N-representability conditions along a potential curve: starting from one C–C π bond and one C–H σ bond of cyclopentadienone with its C5–H9 bond stretched to 1.20 Å

We compare three geometries.
A. Cyclopentadienone (C₅H₄O, SMILES O=C1C=CC=C1, with its heavy atoms numbered from the left), with its C5–H9 bond stretched from 1.08 to 1.20 Å. Bond lengths in Å: C5–C6 1.33.
B. Cyclopentadienone, with its C5–H9 bond stretched from 1.08 to 1.65 Å. Bond lengths in Å: C5–C6 1.33.
C. Cyclopentadienone, with its C5–H9 bond stretched from 1.08 to 2.30 Å. Bond lengths in Å: C5–C6 1.33.

We keep 4 electrons in 4 localized RHF/6-31G orbitals, and freeze the other 38. Filled in the mean field: 1 = σ(C5–H9), 2 = π(C5–C6). Empty: 3 = π*(C5–C6), 4 = σ*(C5–H9).

H = Σ h_pq E_pq + ½ Σ (pq|rs)(E_pq E_rs − δ_qr E_ps), where E_pq = a_p†a_q + b_p†b_q, and a and b annihilate up and down electrons. Our bounds are for this finite model, defined by these rounded integrals, with h_pq = h_qp, (pq|rs) = (qp|rs) = (rs|pq) and all others zero. All energies are in millihartree. H leaves out the nuclear repulsion and the frozen electrons' energy, which change with the geometry, so only the gaps can be compared between geometries. Each integral is given at A/B/C.
h11 = −2006/−1684/−1406, h22 = −1546/−1489/−1436, h33 = −1298/−1227/−1161, h44 = −1252/−1312/−1268, h14 = −154/−179/−202, h23 = −189/−155/−125
(11|11) = 653/537/442, (11|22) = 350/317/283, (11|33) = 391/350/308, (11|44) = 622/534/454, (22|22) = 442/444/446, (22|33) = 456/457/459, (22|44) = 348/325/304, (33|33) = 496/496/496, (33|44) = 391/362/336, (44|44) = 641/570/494
(12|12) = 17/13/10, (13|13) = 27/21/16, (14|14) = 162/165/175, (23|23) = 135/136/137, (24|24) = 11/10/9, (34|34) = 19/18/16
(11|14) = 12/14/7, (11|23) = 109/89/72, (22|14) = 77/88/102, (22|23) = −8/−9/−8, (33|14) = 96/108/122, (33|23) = 10/11/12, (44|14) = −6/1/9, (44|23) = 107/94/82
(12|13) = 20/15/11, (12|24) = 12/11/9, (12|34) = 16/14/11, (13|24) = 15/13/11, (13|34) = 21/18/15, (14|23) = 39/43/46, (24|34) = 14/13/11

We want one set of conditions that bounds the energy E of the lowest singlet well at all three geometries. Which are needed where? The variational 2-RDM (two-electron reduced density matrix) lower bound, or bootstrap, is a semidefinite program. Its unknowns are the one- and two-body moments (expectation values), and it minimizes ⟨H⟩ under conditions that the true state meets. The moments that it finds, the minimizer, need not be those of any state. They can be taken real, and averaged over spin rotations and the changes of orbitals' signs that leave H unchanged. We start with the sum rules ⟨N⟩ = 4, ⟨E_pq N⟩ = 4⟨E_pq⟩ and ⟨S²⟩ = 0, and with ⟨O†O⟩ ≥ 0 for every O that removes two electrons (the P condition), adds two (Q) or moves one (G). At each step we try further conditions, going on to larger ones, up to a limit, if none gains much. We shortlist them by their results, and from that list keep the cheapest that lowers the largest gap at least nine tenths as much as the best.

For orbital 1, say, α1 = a1†a1, β1 = b1†b1, α1′ = 1 − α1, n1 = E11, m1 = 2 − n1, S1 is its spin, and z1 and s1 project on zero and single occupation. Numbers are computed in floating point unless they are called proved. Proved bounds are rounded outwards. Unproved energies and gains can be off by 1 in their last digit, as we round them so that they add up. Working uses the printed numbers, an expectation value given without working uses the unrounded moments, and a 0 may be a small number rounded.

The upper bounds come from trial states. Their main configurations are given as the number of electrons in each orbital, with their weights rounded down.
At A, the lowest singlet eigenvector is at −4688.840, with 2200 95.3%, 2020 3.2%, 0202 1.0%, 1111 0.25%, 0022 0.04%, 0220 0.02%.
At B, the lowest singlet eigenvector is at −4185.129, with 2200 92.6%, 0202 3.4%, 2020 3.2%, 1111 0.52%, 0022 0.14%, 2110 0.02%.
At C, the lowest singlet eigenvector is at −3778.278, with 2200 84.7%, 0202 10.9%, 2020 3.0%, 1111 0.78%, 0022 0.43%.

Step 1. P, Q and G leave gaps of 1.997, 2.669 and 3.091.

We look at A. We show a few of the moments, rounded, in units of 10⁻⁴. We mostly pick ones that differ a lot from the trial state's, or that a test below depends on.
moment | meaning | trial state | minimizer
z1 | σ(C5–H9) empty | 113 | 133
m1m2 | holes in σ(C5–H9) times holes in π(C5–C6) | 43 | 146
m2n4 | holes in π(C5–C6) times electrons in σ*(C5–H9) | 44 | 146
n3n4 | electrons in π*(C5–C6) times electrons in σ*(C5–H9) | 43 | 146
E32² | a pair from π(C5–C6) to π*(C5–C6) | −3587 | −3680
E41² | a pair from σ(C5–H9) to σ*(C5–H9) | −2093 | −2222
E21E43 | electrons from σ(C5–H9) to π(C5–C6) and from π*(C5–C6) to σ*(C5–H9) | −283 | −359
Against the trial state, the minimizer changes the terms of H that move no electrons by +2.44. Among the others, it saves most on moving a pair from σ(C5–H9) to σ*(C5–H9) (−2.09), then a pair from π(C5–C6) to π*(C5–C6) (−1.26), then two electrons from σ(C5–H9) and π(C5–C6) to π*(C5–C6) and σ*(C5–H9) (−0.75).
With K = n3 + n4 electrons excited, ⟨K(K − 1)⟩/⟨K⟩ would be 1 for double excitations alone. It is 1.04 in the trial state and 1.29 in the minimizer, whose excitations come in larger bunches.

To find the numbered tests, we scan thousands of simple inequalities at the minimizer, and pick a few that it breaks, favouring short ones with a large estimated gain. For contrast, we sometimes add one that it meets.

Erdahl's T2 condition is ⟨O†O + OO†⟩ ≥ 0 for any sum O of products of a creator followed by two annihilators. The three-body terms cancel.
(1) This tests the amplitude for moving two electrons from σ(C5–H9) and π*(C5–C6) to π(C5–C6) and σ*(C5–H9) with the T2 operators u = b1†a1b3, v = b2†a1b4 and w = b1†a2b4, writing (u,v) for ⟨u†v + vu†⟩.
(u,u) = ⟨α1β1′β3 + α1′β1β3′⟩ = ⟨α1′ − α1′β1′ − α1′β3 + β1′β3⟩ = 135 − 133 − 37 + 36 = 1
(v,v) = ⟨α1β2′β4 + α1′β2β4′⟩ = ⟨α1′ − α1′β2′ − α1′β4 + β2′β4⟩ = 135 − 37 − 133 + 36 = 1
(w,w) = ⟨β1′α2β4 + β1α2′β4′⟩ = ⟨α2′ − β1′α2′ + β1′β4 − α2′β4⟩ = 361 − 37 + 135 − 37 = 422
(u,v) = ⟨−b1†b4†b3b2⟩ = 0
(u,w) = ⟨a2†b4†b3a1⟩ = −86
(v,w) = ⟨−a2†b2†b1a1⟩ = −24
For O = 7u + 2v + w, (O,O) = 49(1) + 4(1) + 422 + 28(0) + 14(−86) + 4(−24) = −825, which is impossible. The trial state gives 80.

We look at B. The unit is now 10⁻⁵.
moment | meaning | trial state | minimizer
z1 | σ(C5–H9) empty | 3566 | 3955
S1·S2 | spin correlation of σ(C5–H9) and π(C5–C6) | −385 | −48
S3·S4 | spin correlation of π*(C5–C6) and σ*(C5–H9) | −385 | −48
E32² | a pair from π(C5–C6) to π*(C5–C6) | −36050 | −37711
E21E43 | electrons from σ(C5–H9) to π(C5–C6) and from π*(C5–C6) to σ*(C5–H9) | −5225 | −6461
Against the trial state, the minimizer changes the terms of H that move no electrons by +3.39. Among the others, it saves most on moving a pair from π(C5–C6) to π*(C5–C6) (−2.26), then a pair from σ(C5–H9) to σ*(C5–H9) (−2.19), then two electrons from σ(C5–H9) and π(C5–C6) to π*(C5–C6) and σ*(C5–H9) (−1.16).
⟨K(K − 1)⟩/⟨K⟩ is 1.37, against 1.07 in the trial state.

(2) Let T = S1 + S3 + S4, the spin of σ(C5–H9), π*(C5–C6) and σ*(C5–H9), and X = s3 − s1 − s4. If just 3 is singly occupied, X = 1 and a spin is left over, so T² ≥ ¾. Otherwise X ≤ 0. So T² ≥ ¾X.
⟨T² − ¾X⟩ = ⟨(3/2) s1 + (3/2) s4 + 2 S1·S3 + 2 S1·S4 + 2 S3·S4⟩ = (3/2)(74) + (3/2)(74) + 2(48) + 2(−56) + 2(−48) = 110, so it holds. The trial state gives 803.

(3) This tests the amplitude for moving two electrons from σ(C5–H9) and π*(C5–C6) to π(C5–C6) and σ*(C5–H9) with the T2 operators u = b1†a1a4 and v = b2†a1a3.
(u,u) = ⟨α1β1′α4 + α1′β1α4′⟩ = ⟨α1′ − α1′β1′ − α1′α4 + β1′α4⟩ = 3992 − 3955 − 3992 + 3955 = 0
(v,v) = ⟨α1β2′α3 + α1′β2α3′⟩ = ⟨α1′ − α1′β2′ − α1′α3 + β2′α3⟩ = 3992 − 764 − 732 + 3850 = 6346
(u,v) = ⟨−a4†b2†b1a3⟩ = 1552
For O = 6u − v, (O,O) = 36(0) + 6346 − 12(1552) = −12278, which is impossible. The trial state gives 65.

We look at C. The unit is now 10⁻⁴.
moment | meaning | trial state | minimizer
m1m2 | holes in σ(C5–H9) times holes in π(C5–C6) | 252 | 518
S1·S2 | spin correlation of σ(C5–H9) and π(C5–C6) | −59 | −1
S3·S4 | spin correlation of π*(C5–C6) and σ*(C5–H9) | −59 | −1
E32² | a pair from π(C5–C6) to π*(C5–C6) | −3638 | −3874
E41E32 | electrons from σ(C5–H9) to σ*(C5–H9) and from π(C5–C6) to π*(C5–C6) | −837 | −1007
Against the trial state, the minimizer changes the terms of H that move no electrons by +4.13. Among the others, it saves most on moving a pair from π(C5–C6) to π*(C5–C6) (−3.24), then two electrons from σ(C5–H9) and π(C5–C6) to π*(C5–C6) and σ*(C5–H9) (−1.92), then a pair from σ(C5–H9) to σ*(C5–H9) (−1.85).
⟨K(K − 1)⟩/⟨K⟩ is 1.32, against 1.11 in the trial state.

(4) This tests the amplitude for moving two electrons from σ(C5–H9) and π*(C5–C6) to π(C5–C6) and σ*(C5–H9) with the T2 operators u = a2†a1a4, v = b2†b1a4 and w = b3†a4b4.
(u,u) = ⟨α1α2′α4 + α1′α2α4′⟩ = ⟨α1′ − α1′α2′ − α1′α4 + α2′α4⟩ = 1192 − 129 − 1192 + 129 = 0
(v,v) = ⟨β1β2′α4 + β1′β2α4′⟩ = ⟨β1′ − β1′β2′ − β1′α4 + β2′α4⟩ = 1192 − 129 − 1191 + 130 = 2
(w,w) = ⟨β3′α4β4 + β3α4′β4′⟩ = ⟨β3 − β3α4 − β3β4 + α4β4⟩ = 418 − 130 − 129 + 1191 = 1350
(u,v) = ⟨a1†b2†b1a2⟩ = 1
(u,w) = ⟨−a2†b4†b3a1⟩ = 277
(v,w) = ⟨−b2†b4†b3b1⟩ = 271
For O = 3u + 3v − w, (O,O) = 9(0) + 9(2) + 1350 + 18(1) − 6(277) − 6(271) = −1902, which is impossible. The trial state gives 146.

T1 is like T2, but for products of three annihilators. Braces limit O to some orbitals. Three sets in braces give the orbitals for each of O's three factors. Doublet or quartet limits O to that spin.
A condition's cost is its number of Lagrange multipliers: one for an equation or inequality, and r(r + 1)/2 for each spin block with r rows, which makes 424 for P, Q and G. Its gain is the rise in the bound when we add it and solve again.
To search for good orbitals for a type of condition, we estimate the gains of many choices at one geometry, solve with up to three of the most promising, and list the best at that geometry. Other candidates may just take the orbitals of a numbered test. In all we solve with 10 conditions, and list 8.
condition | cost | gain at A | gain at B | gain at C | largest gap
(1) alone | 1 | 0.550 | 0.613 | 0.596 | 2.495
(4) alone | 1 | 0.854 | 1.231 | 1.494 | 1.597
T1 on {1,2} | 3 | 0.000 | 0.000 | 0.000 | 3.091
(3) with any coefficients | 3 | 0.791 | 1.222 | 1.187 | 1.904
(1) with any coefficients | 6 | 0.601 | 0.720 | 0.760 | 2.331
quartet T2 on {2}†{1,4}{2,4} | 6 | 0.010 | 0.026 | 0.009 | 3.082
(3) for every choice of orbitals | 24 | 0.946 | 1.468 | 1.548 | 1.543
(4) for every choice of orbitals | 24 | 0.864 | 1.270 | 1.535 | 1.556
We keep (4) alone, and the gaps become 1.143, 1.438 and 1.597.

Step 2. The largest gap is at C.
moment | meaning | trial state | minimizer
m2n4 | holes in π(C5–C6) times electrons in σ*(C5–H9) | 253 | 383
n3n4 | electrons in π*(C5–C6) times electrons in σ*(C5–H9) | 252 | 343
S1·S3 | spin correlation of σ(C5–H9) and π*(C5–C6) | −2 | 18
E43² | a pair from π*(C5–C6) to σ*(C5–H9) | 73 | 344
E41E32 | electrons from σ(C5–H9) to σ*(C5–H9) and from π(C5–C6) to π*(C5–C6) | −837 | −1170

(5) This tests the amplitude for moving two electrons from σ(C5–H9) and π*(C5–C6) to π(C5–C6) and σ*(C5–H9) with the T2 operators u = a4†a2a3, v = b1†a2b2 and w = b3†a2b4.
(u,u) = ⟨α2α3α4′ + α2′α3′α4⟩ = ⟨α3 − α2′α3 + α2′α4 − α3α4⟩ = 398 − 380 + 93 − 66 = 45
(v,v) = ⟨β1′α2β2 + β1α2′β2′⟩ = ⟨β1′ − β1′α2′ − β1′β2′ + α2′β2′⟩ = 1187 − 112 − 66 + 357 = 1366
(w,w) = ⟨α2β3′β4 + α2′β3β4′⟩ = ⟨β4 + α2′β3 − α2′β4 − β3β4⟩ = 1196 + 371 − 99 − 66 = 1402
(u,v) = ⟨a4†b2†b1a3⟩ = −253
(u,w) = ⟨a4†b4†b3a3⟩ = 172
(v,w) = ⟨b1†b4†b3b2⟩ = −21
For O = 11u + 2v − w, (O,O) = 121(45) + 4(1366) + 1402 + 44(−253) − 22(172) − 4(−21) = −2521, which is impossible. The trial state gives 1272. Mixing in 2521/3793 ≈ 66% of the trial state would repair it, so alone it can close at most that much of the gap.

(6) This tests the amplitude for moving a pair from π*(C5–C6) to σ*(C5–H9) with the T1 operators u = a1a4b4, v = a1b1a4 and w = a1a3b3.
(u,u) = ⟨α1α4β4 + α1′α4′β4′⟩ = ⟨α1′ − α1′α4 − α1′β4 + α4β4⟩ = 1187 − 1169 − 1160 + 1154 = 12
(v,v) = ⟨α1β1α4 + α1′β1′α4′⟩ = ⟨α4 + α1′β1′ − α1′α4 − β1′α4⟩ = 1196 + 1143 − 1169 − 1160 = 10
(w,w) = ⟨α1α3β3 + α1′α3′β3′⟩ = ⟨α1′ − α1′α3 − α1′β3 + α3β3⟩ = 1187 − 84 − 96 + 361 = 1368
(u,v) = ⟨b4†b1α1′ − b4†b1α4⟩ = 8 − 23 = −15
(u,w) = ⟨a4†b4†b3a3⟩ = 172
(v,w) = ⟨−a3†b3†b1a4⟩ = 6
For O = 10u + 6v − w, (O,O) = 100(12) + 36(10) + 1368 + 120(−15) − 20(172) − 12(6) = −2384, which is impossible. The trial state gives 799.

We solve with 30 conditions, and list 12. From a long list like this one we also drop some at random, but never the best of all at that geometry.
condition | cost | gain at A | gain at B | gain at C | largest gap
(5) alone | 1 | 0.116 | 0.466 | 0.211 | 1.386
T1 on {2,3} | 3 | 0.004 | 0.011 | 0.017 | 1.580
(5) with any coefficients | 6 | 0.126 | 0.518 | 0.229 | 1.368
(6) with any coefficients | 6 | 0.016 | 0.231 | 0.298 | 1.299
quartet T2 on {3}†{1,4}{3,4} | 6 | 0.001 | 0.036 | 0.066 | 1.531
doublet T2 on {2,3}†{4}{1,4} | 21 | 0.187 | 0.459 | 0.177 | 1.420
T2 on {1,4}†{3}{2,3} | 24 | 0.131 | 0.356 | 0.191 | 1.406
(6) for every choice of orbitals | 24 | 0.260 | 0.316 | 0.232 | 1.365
doublet T2 on {1,4}†{2,3}{2,3} | 36 | 0.469 | 0.611 | 0.563 | 1.034
T1 on {1,3,4} | 37 | 0.448 | 0.525 | 0.423 | 1.174
T2 on {2,3}†{1,4}{1,4} | 39 | 0.399 | 0.621 | 0.531 | 1.066
T1 on {3}{1,2,4}{1,2,3,4} | 84 | 0.807 | 1.097 | 0.802 | 0.795
We keep T1 on {3}{1,2,4}{1,2,3,4}, and the gaps become 0.336, 0.341 and 0.795.

Step 3. The largest gap is at C.
moment | meaning | trial state | minimizer
m1m2 | holes in σ(C5–H9) times holes in π(C5–C6) | 252 | 193
m1n4 | holes in σ(C5–H9) times electrons in σ*(C5–H9) | 4629 | 4678
n3n4 | electrons in π*(C5–C6) times electrons in σ*(C5–H9) | 252 | 196
E41E32 | electrons from σ(C5–H9) to σ*(C5–H9) and from π(C5–C6) to π*(C5–C6) | −837 | −1023
E42E21 | electrons from π(C5–C6) to σ*(C5–H9) and from σ(C5–H9) to π(C5–C6) | −7 | −37

(7) This tests the amplitude for moving two electrons from σ(C5–H9) and π*(C5–C6) to π(C5–C6) and σ*(C5–H9) with the T2 operators u = b2†a2a4, v = b2†a1a2 and w = b2†a1a3.
(u,u) = ⟨α2β2′α4 + α2′β2α4′⟩ = ⟨α2′ − α2′β2′ − α2′α4 + β2′α4⟩ = 43
(v,v) = ⟨α1α2β2′ + α1′α2′β2⟩ = ⟨β2′ + α1′α2′ − α1′β2′ − α2′β2′⟩ = 3
(w,w) = ⟨α1β2′α3 + α1′β2α3′⟩ = ⟨α1′ − α1′β2′ − α1′α3 + β2′α3⟩ = 1436
(u,v) = ⟨a4†a1α2′ − a4†a1β2′⟩ = −3
(u,w) = ⟨a2†a4†a3a1⟩ = −252
(v,w) = ⟨−a3†a2α1′ + a3†a2β2′⟩ = −4
For O = 6u + 4v + w, (O,O) = 36(43) + 16(3) + 1436 + 48(−3) + 12(−252) + 8(−4) = −168, which is impossible. The trial state gives 219. So alone it can close at most 168/387 ≈ 43% of the gap.

(8) This tests the amplitude for moving a pair from π*(C5–C6) to σ*(C5–H9) with the T1 operators u = a1a4b4, v = a1b1a4 and w = a1a3b3.
(u,u) = ⟨α1α4β4 + α1′α4′β4′⟩ = ⟨α1′ − α1′α4 − α1′β4 + α4β4⟩ = 1193 − 1170 − 1169 + 1149 = 3
(v,v) = ⟨α1β1α4 + α1′β1′α4′⟩ = ⟨α4 + α1′β1′ − α1′α4 − β1′α4⟩ = 1192 + 1151 − 1170 − 1169 = 4
(w,w) = ⟨α1α3β3 + α1′α3′β3′⟩ = ⟨α1′ − α1′α3 − α1′β3 + α3β3⟩ = 1193 − 51 − 51 + 344 = 1435
(u,v) = ⟨b4†b1α1′ − b4†b1α4⟩ = −2 − 2 = −4
(u,w) = ⟨a4†b4†b3a3⟩ = 56
(v,w) = ⟨−a3†b3†b1a4⟩ = 1
For O = 20u + 13v − w, (O,O) = 400(3) + 169(4) + 1435 + 520(−4) − 40(56) − 26(1) = −1035, which is impossible. The trial state gives 487.

We can ask that a few orbitals have a positive reduced density matrix, with only the electron numbers and spins that the other orbitals can complete. Its higher moments are new unknowns, shared with any other condition on those orbitals.
We solve with 18 conditions, and list 10.
condition | cost | gain at A | gain at B | gain at C | largest gap
(7) alone | 1 | 0.019 | 0.000 | 0.025 | 0.770
(7) with any coefficients | 6 | 0.057 | 0.007 | 0.025 | 0.770
T2 on {1,4}†{2}{3} | 13 | 0.000 | 0.000 | 0.002 | 0.793
density matrix of {1,4} | 15 | 0.000 | 0.000 | 0.028 | 0.767
T1 on {1}{3,4}{1,3,4} | 22 | 0.001 | 0.011 | 0.021 | 0.774
doublet T2 on {2}†{1,4}{2,3} | 36 | 0.059 | 0.007 | 0.000 | 0.795
T1 on {1,3,4} | 37 | 0.008 | 0.024 | 0.037 | 0.758
quartet T2 on {1,4}†{1,3,4}{2,3,4} | 78 | 0.242 | 0.076 | 0.210 | 0.585
quartet T2 on {2,3,4}†{1,4}{2,3,4} | 120 | 0.208 | 0.084 | 0.384 | 0.411
all of T1 | 220 | 0.267 | 0.111 | 0.416 | 0.379
We keep quartet T2 on {2,3,4}†{1,4}{2,3,4}, and the gaps become 0.128, 0.257 and 0.411.

Step 4. The largest gap is at C.
moment | meaning | trial state | minimizer
m1m2 | holes in σ(C5–H9) times holes in π(C5–C6) | 252 | 141
m2n4 | holes in π(C5–C6) times electrons in σ*(C5–H9) | 253 | 143
n3n4 | electrons in π*(C5–C6) times electrons in σ*(C5–H9) | 252 | 141
E32² | a pair from π(C5–C6) to π*(C5–C6) | −3638 | −3664
E41E32 | electrons from σ(C5–H9) to σ*(C5–H9) and from π(C5–C6) to π*(C5–C6) | −837 | −937

We solve with 9 conditions, and list 5.
condition | cost | gain at A | gain at B | gain at C | largest gap
T1 on {1,2,4} | 37 | 0.006 | 0.005 | 0.009 | 0.402
quartet T2 on {1,4}†{1,3,4}{2,3,4} | 78 | 0.046 | 0.006 | 0.017 | 0.394
density matrices of {1,3,4} and {2,3,4} | 156 | 0.050 | 0.089 | 0.187 | 0.224
doublet T2 on {2,3,4}†{4}{1,2,3} | 171 | 0.000 | 0.000 | 0.002 | 0.409
quartet T2 on {1,2,3,4}†{1,4}{2,3,4} | 210 | 0.057 | 0.020 | 0.021 | 0.390
We keep the density matrices of {1,3,4} and {2,3,4}, and the gaps become 0.078, 0.168 and 0.224.

T2′ extends T2 by letting each of its two squares add its own single annihilators, on any of the same orbitals, to O.
The non-parallelity error, the largest gap less the smallest, has gone from 1.094 to 0.146. For comparison, P, Q and G would leave 0.069, 0.230 and 0.379 with all of T1 at a cost of 220, or 0.007, 0.068 and 0.115 with all of T2′ at a cost of 2928.

For the conditions that we kept, the Lagrange multipliers write H as a constant plus terms with nonnegative expectation values (a sum-of-squares certificate, too long to print). Rounding them and the trial states, checking in exact arithmetic and rounding the result outwards proves −4688.918 ≤ E(A) ≤ −4688.839, −4185.297 ≤ E(B) ≤ −4185.129 and −3778.502 ≤ E(C) ≤ −3778.277.
Evaluating the certificate in the trial state shows where the remaining gap at C is, rounded so as to add up: 0.001 in P, 0.004 in Q, 0.140 in G, 0.004 in T1 on {3}{1,2,4}{1,2,3,4}, 0.012 in quartet T2 on {2,3,4}†{1,4}{2,3,4} and 0.063 in the density matrices of {1,3,4} and {2,3,4}. The other condition has under 0.001.